Ground-state bootstrap of a Kerr oscillator with two-photon driving

A bosonic mode a has, with no cut-off on the number of quanta,
  H = a†²a² − (a†² + a²) − 0.25(a†³a + a†a³).
Bound its lowest eigenvalue E₀ on both sides.

Bounds, including derived ones, are rounded outwards (lower ones down, upper ones up). Widths and growth factors come from the printed numbers, and keep two significant digits.

Means are taken in a ground state, averaged over a → −a and complex conjugation, so they are real. The equation of motion is
  [a, H] = −0.75a†²a + 2a†a² − 0.25a³ − 2a†
For y(m, n) = ⟨a†ᵐaⁿ⟩, stationarity is the recursion
  −0.25(m − 3n) y(m + 2, n) + 2(m − n) y(m + 1, n + 1) − 0.25(3m − n) y(m, n + 2) + 0.25n(3n + 5) y(m + 1, n − 1) + (m − n)(m + n − 1) y(m, n) − 0.25m(3m + 5) y(m − 1, n + 1) + 0.25n(n − 1)(n + 2) y(m, n − 2) − 0.25m(m − 1)(m + 2) y(m − 2, n) = 0
Some of its first cases, as ⟨[O, H]⟩ = 0, are
  O = a²: −0.5⟨a⁴⟩ + 4⟨a†a³⟩ − 1.5⟨a†²a²⟩ + 2⟨a²⟩ − 5.5⟨a†a⟩ − 2 = 0
  O = a†a³: 4⟨a†²a⁴⟩ − 2⟨a†³a³⟩ + 2⟨a⁴⟩ + 6⟨a†a³⟩ − 10.5⟨a†²a²⟩ − 7.5⟨a†a⟩ = 0
  O = a⁴: −⟨a⁶⟩ + 8⟨a†a⁵⟩ − 3⟨a†²a⁴⟩ + 12⟨a⁴⟩ − 17⟨a†a³⟩ − 18⟨a²⟩ = 0
  O = a†a⁵: −0.5⟨a†a⁷⟩ + 8⟨a†²a⁶⟩ − 3.5⟨a†³a⁵⟩ + 2⟨a⁶⟩ + 20⟨a†a⁵⟩ − 25⟨a†²a⁴⟩ − 35⟨a†a³⟩ = 0
No operator lowers the ground energy, so ⟨O†[H, O]⟩ ≥ 0:
  O = a: ⟨a†a³⟩ − 2⟨a†²a²⟩ + 2⟨a²⟩ ≥ 0
  O = a†: −⟨a†a³⟩ + 2⟨a†²a²⟩ − 3.5⟨a²⟩ + 4⟨a†a⟩ ≥ 0
  O = a†a: ⟨a†a³⟩ + 4⟨a²⟩ ≥ 0
  O = a²: 2⟨a†²a⁴⟩ − 4⟨a†³a³⟩ + 5.5⟨a†a³⟩ − 2⟨a†²a²⟩ + 2⟨a²⟩ ≥ 0
  O = a†²: −2⟨a†²a⁴⟩ + 4⟨a†³a³⟩ − 15.5⟨a†a³⟩ + 26⟨a†²a²⟩ − 22⟨a²⟩ + 32⟨a†a⟩ + 4 ≥ 0

For a short certificate, H equals −2.192 + v†Gv, where the positive pivots of G's Gaussian elimination show that it is a sum of squares:
  v = (a², a†a, a†², 1), G = [0.53725, −0.092, 0, −0.883; −0.092, 0.3973, −0.158, −0.32955; 0, −0.158, 0.06545, 0.199; −0.883, −0.32955, 0.199, 2.0611], pivots ≈ 0.54, 0.38, 2.1×10⁻⁵, 0.0037
So E₀ ≥ −2.192.

By themselves, squares O†O with O above degree 2 add nothing, since their leading terms can't cancel. They count in the rows that impose both ⟨O†O⟩ ≥ 0 and ⟨O†[H, O]⟩ ≥ 0. The table has the least and greatest ⟨H⟩ that the constraints allow, for all O up to a degree, from exactly checked semidefinite duals. The width between them is relative to 0.152, the best upper bound's gain over the best coherent state, whose energy is about −2.

constraints | free moments | lower | upper | width | seconds
squares only | 5 | −2.188 | none | — | 0.02
both, degree 2 | 6 | −2.188 | −1.146 | 6.9 | 0.04
both, degree 3 | 8 | −2.180 | −2.053 | 0.84 | 0.08
both, degree 4 | 10 | −2.151626583 | −2.091 | 0.40 | 0.1
both, degree 5 | 12 | −2.151626582 | −2.151626581 | 6.6×10⁻⁹ | 0.2

A trial state with 70 oscillator states gives E₀ ≤ −2.151626581. With constraints left out at degree 4, each bound's distance from the opposite end of the best interval, [−2.151626582, −2.151626581], grows by the factor in brackets:

restriction | lower | upper
O above degree 2 only annihilates | −2.188 (×1.8×10⁷) | −1.637 (×8.5)
O above degree 2 has at most one creation operator | −2.171 (×9.7×10⁶) | −2.043 (×1.8)
⟨O†[H, O]⟩ ≥ 0 only to degree 3, stationarity kept | −2.15162713 (×270) | −2.091 (×1.0)
⟨O†O⟩ only to degree 3 | −2.163 (×5.7×10⁶) | −2.058 (×1.5)

With ⟨H⟩ at most the trial state's energy, the constraints bound other means, beside uncertified values.

mean of | certified at degree 4 | an optimum with squares only
a†a | [1.97782, 1.97783] | 2.09
a†²a² | [3.89453, 3.89454] | 4.06
a†² + a² | [3.89149, 3.89150] | 4.00

The best coherent state, rounded to a = 1.4, gives E₀ ≤ −1.999. On the Fock states |1⟩, |3⟩, |5⟩, |7⟩, |9⟩,
  H = [0, −1.25√6, 0, 0, 0; −1.25√6, 6, −3.5√5, 0, 0; 0, −3.5√5, 20, −2.25√42, 0; 0, 0, −2.25√42, 42, −16.5√2; 0, 0, 0, −16.5√2, 72],
and the vector (1, 0.7, 0.33, 0.13, 0.04) gives E₀ ≤ −2.134. The ratio ⟨a†²a²⟩/⟨a†a⟩² is in [0.9955, 0.9956], so the number distribution is narrower than Poisson's.